Barta's bound for the XXZ model on a 10-site fragment of the triangular lattice

For 10 spins 1/2, H = Σ (−SᵢˣSⱼˣ − SᵢʸSⱼʸ + 2 SᵢᶻSⱼᶻ) over 12 bonds: 1–2, 1–3, 2–3, 3–4, 4–5, 4–8, 5–6, 5–9, 6–9, 7–8, 7–10, 8–10. Bound the lowest energy E with total Sᶻ = 0, and the step from E to the lowest energy with Sᶻ = 1.

Bounds are rounded outwards (lower ones down, upper ones up) unless marked “about”, and the stars' minima are rounded down. Errors and the step's range come from the printed bounds.

Every exchange element is −1/2, though the graph has odd loops, so E ≥ min Hψ/ψ for any ψ > 0 on the 252 configurations with 5 spins down. If a counts antiparallel bonds, ψ = 1 has Hψ/ψ = 6 − 1.5a. As a is at most 9 and averages 12×2×5×5/(10×9) = 20/3, −7.5 ≤ E ≤ −4.000.

Take ψ = tᵃ with t = 1.48. Exchanging an antiparallel bond's spins adds −½t^(the change in a) to the diagonal energy. The worst configuration at each a:
a | configurations | down spins of the worst | Hψ/ψ
9 | 24 | {1,2,4,6,7} | −3 − ½(2 + 4t⁻¹ + 2t⁻² + t⁻⁴) ≥ −5.913
8 | 72 | {1,3,4,6,7} | −2 − ½(t + 5 + 2t⁻¹) ≥ −5.916
7 | 60 | {1,3,4,5,7} | −1 − ½(t² + 3t + 2 + t⁻¹) ≥ −5.654
6 | 36 | {1,3,4,5,8} | −½(5t + 1) ≥ −4.200
5 | 24 | {1,3,4,5,6} | 1 − ½(t⁴ + 2t + 2) ≥ −3.879
4 | 24 | {1,2,3,4,6} | 2 − ½(t² + 2 + t⁻¹) ≥ −0.434
3 | 12 | {1…5} | 3 − ½(t⁴ + 2t) ≥ −0.879
So E ≥ −5.916. Raising t worsens the row a = 8, and lowering it a = 9. Numerically, those values of a hold 49% and 36% of the true state's weight.

For comparison, a star of d bonds with Sᶻ = m has its lowest level at −Δ/4 − ½√((d+1)²/4 + (Δ² − 1)m²) if |m| ≤ (d − 1)/2, where Δ = 2 is the zz coupling. Its polarized states, at Δd/4, lie higher. H is half the sum of the stars of 2 and 3 bonds around every site, with the minima −0.5 − ½√(1.5² + 3×0.5²) and −0.5 − ½√(2² + 3×1²), so E ≥ ½(−6×1.367 − 4×1.823) = −7.747.

The eigenvector certifies −5.77881 ≤ E ≤ −5.77880. Barta's and Rayleigh's bounds, each optimized, with parameters counted after symmetry and errors relative to that upper end:
  tᵃ (1 parameter): −5.916 (2.4%) and −5.693 (1.5%)
  a factor per bond (3 parameters): −5.809 (0.52%) and −5.7716 (0.12%)
  + pairs at distance 2 (4 parameters): −5.807 (0.49%) and −5.7723 (0.11%)
  + all pairs (4 parameters): −5.807 (0.49%) and −5.7723 (0.11%)
Rayleigh's best t is about 1.743, and at its unrounded value Barta's bound is about −6.4.

With 4 spins down, such functions give [−5.843, −5.7672]. So by them alone the step lies between −5.843 + 5.7723 = −0.0707 and −5.7672 + 5.807 = 0.0398, which doesn't even show its sign. That sector's eigenvector certifies [−5.77088, −5.77087], and the two eigenvectors narrow the difference to [0.00792, 0.00794].